Weighted clusters for a compass-type model on a 1/4-depleted simple cubic lattice, K = (−0.4, −1)

Spins 1/2 with Pauli matrices σ = (X, Y, Z) sit on an infinite simple cubic lattice with 1/4 of its sites removed. Its 3D cell has three sites (A, B, C), and B(−1,0,1) is B shifted by (−1,0,1) cells. Each cell's six bonds form two symmetry classes:
class 1, K₁ = −0.4: x-bonds A–B, A–B(−1,0,1); y-bonds A–B(−1,0,0), A–B(0,0,1) (making sheets)
class 2, K₂ = −1: x-bond A–C; y-bond A–C(0,−1,0) (making chains)
H = Σ K σᵞᵢσᵞⱼ counts each bond once. Here γ is the bond's own axis. Bound the ground-state energy per site, e.

Bounds are rounded outwards (lower ones down, upper ones up). Gaps and percentages come from the printed numbers.

Let k₁, k₂ be the means of ⟨σᵞσᵞ⟩ over each class. Then e = −(8/15)k₁ − (2/3)k₂. A symmetry that permutes the bonds' axes permutes X, Y and Z with them, by a rotation that includes time reversal if the permutation is odd. A site's half of its bonds splits by axis into anticommuting sums, with norms (0.9, 0.9) at A, (0.4, 0.4) at B and (0.5, 0.5) at C. Their squares add, so e ≥ −(1/3)√(0.9² + 0.9²) − (1/3)√(0.4² + 0.4²) − (1/3)√(0.5² + 0.5²) ≥ −0.8486.

Any state bounds e from above. These repeat a unit along the given cell vectors, perhaps with commuting or disjoint gates on top, so that interval arithmetic can evaluate them on the infinite lattice.
optimized unit | repeated by | e ≤
three unentangled spins | (1,0,0) (0,1,0) (0,0,1) | −0.6 + 10⁻⁶
three spins with 6 commuting gates exp(−iθSᶻSᶻ), one a bond, in local axes | (1,0,0) (0,1,0) (0,0,1) | −0.6810
one 15-site cluster | (2,1,−1) (1,0,1) (1,−1,−1) | −0.6695
one 15-site cluster joined by three 4-site and one 3-site gate | (2,1,−1) (1,0,1) (1,−1,−1) | −0.6723

For Anderson's cluster bound, spread one cell's total couplings, −1.6 for k₁ and −2 for k₂, over the matching terms in a cluster, to make an operator W. Averaged over its symmetry copies, ⟨W⟩ = 3e in the ground state, so e ≥ λ/3 for its lowest eigenvalue λ. The weights can be tuned, and other terms added with weights that cancel over equivalent places, since neither changes that average. These are six of 50 clusters tried with tuned weights, each the best trade-off of bound and simplicity in its size range, except V, picked as a weaker contrast:
I, a class-1 bond with two of its eight neighbours: A, B, C(0,−1,0), C
II, C with its two neighbours and four further sites: C, A, A(0,1,0), B(−1,0,0), B(0,0,1), B, B(−1,0,1)
III, a class-2 bond with five of its six neighbours and two further sites: A, C, B(−1,0,1), B, B(−1,0,0), B(0,0,1), A(0,1,0), A(−1,0,0), A(0,0,1)
IV, a class-2 bond with its six neighbours and three further sites: A, C, B(−1,0,1), B, B(−1,0,0), B(0,0,1), A(0,1,0), C(0,−1,0), A(−1,0,0), A(0,0,1), B(−1,1,1)
V, C with its two neighbours and eight further sites: C, A, A(0,1,0), B(−1,0,0), B(0,1,0), B(0,0,1), B(−1,1,1), B, B(−1,1,0), B(−1,0,1), B(0,1,1)
VI, a class-2 bond with its six neighbours and six further sites: A, C, A(0,1,0), C(0,−1,0), B(−1,0,0), B(0,0,1), B, B(−1,0,1), B(0,1,0), B(−1,1,1), A(1,0,0), A(−1,0,0), A(0,0,1), A(0,0,−1)

The table has certified lower bounds on e, with the number of free weights in brackets. The gap is from a row's best bound to the best trial state's energy, relative to that energy's magnitude, 0.6810.
cluster | sites | bonds by class | equal weights | tuned weights | added pair terms | added four-site terms | gap | seconds
I | 4 | 1+2 | −0.9286 | −0.8486 (1) | −0.8486 (4) | none free | 25% | 0.1
II | 7 | 4+2 | −0.8200 | −0.8009 (2) | −0.8009 (11) | −0.8009 (30) | 18% | 0.4
III | 9 | 8+2 | −0.7999 | −0.7726 (5) | −0.7725 (34) | not run | 13% | 1
IV | 11 | 9+3 | −0.7855 | −0.7539 (7) | −0.7408 (64) | not run | 8.8% | 18
V | 11 | 8+2 | −0.8079 | −0.7848 (1) | −0.7848 (10) | not run | 15% | 0.8
VI | 14 | 14+3 | −0.7813 | −0.7436 (6) | −0.7297 (56) | not run | 7.2% | 68
On VI, tuned weights close 38% of the gap from −0.7813 and added pair terms 14%. The 9 sites of III beat the 11 of V by 0.0123.

Number the sites of VI from 1 to 14. Each row's terms share its weight evenly.
for | terms | equal weight | mean in a ground state of that W | tuned weight
k₁ | 1–5, 1–6 | −8/35 | 0.635 | −0.5
k₁ | 1–7, 1–8 | −8/35 | 0.218 | −0.48
k₁ | 3–9, 3–10 | −8/35 | 0.433 | −0.08
k₁ | 5–12, 5–14, 6–11, 6–13 | −16/35 | 0.555 | −0.3
k₁ | 7–11, 7–14, 8–12, 8–13 | −16/35 | 0.803 | −0.24
k₂ | 1–2 | −2/3 | 0.456 | −0.96
k₂ | 1–4 | −2/3 | 0.862 | −0.54
k₂ | 2–3 | −2/3 | 0.826 | −0.5
Equal weights let k₁ be 0.218 on 1–7 but 0.803 on the equivalent 7–11. Tuning gives these two terms the weights −0.24 and −0.060, and both means become 0.564 in a mixture of the tuned W's lowest states. With these rounded weights, interval Cholesky factorization proves W ≥ −2.2307, so e ≥ −0.7436.

That optimum still tells apart operators that the lattice makes equivalent. Added terms equalize the set below, the best of up to four tried, using two of the 50 further free weights.
added terms | mean beforehand | weight
Y₅Y₆ | 0.619 | −0.027
X₇X₈ | 0.631 | −0.021
X₉X₁₀ | 1.000 | 0.048
The eight earlier weights are now −0.437, −0.391, −0.214, −0.306, −0.252, −0.929, −0.476, −0.595. With this rounding, W ≥ −2.2214, so e ≥ −0.7405, a gain of 0.0031. The table's −0.7297 comes from a separate certificate, with all 56 free weights tuned to seven decimals.

The best lower bound is the table's entry for VI with added pair terms, whose certificate isn't printed. So −0.7297 ≤ e ≤ −0.6810, which is 0.0810 to 0.1297 below the unentangled state's −0.6. Diagonalizing 12 sites with periods (1,1,0) (1,−1,0) (0,0,2) gives an uncertified −0.7075.
uncertified mean | optimum of cluster VI | best trial state | difference × coefficient in e
k₁ | 0.5678 | 0.5224 | 0.0242
k₂ | 0.6402 | 0.6037 | 0.0243
The last column adds up to 0.0485, which differs from cluster VI's gap of 0.0487 owing to rounding.

Retuning cluster IV, without added terms, at other values of K₁ gives these bounds, beside its uncertified means:
K₁ | e ≥ | k₁ | k₂
−1 | −1.2297 | 0.60 | 0.64
−0.8 | −1.0693 | 0.60 | 0.65
−0.6 | −0.9104 | 0.59 | 0.66
−0.2 | −0.6006 | 0.57 | 0.67
0 | −0.4715 | 0.0003 | 0.71
0.4 | −0.7539 | −0.58 | 0.67
Used as a trial state at another K₁, the original ground state has energy e + ((4/3)k₁)(K₁ + 0.4), which can't be below that row's bound. Since e ≤ −0.6810, K₁ = 0 gives k₁ ≥ (−0.4715 + 0.6810)/(8/15) ≥ 0.392 and K₁ = −1 gives k₁ ≤ (−1.2297 + 0.6810)/(−0.8) ≤ 0.686.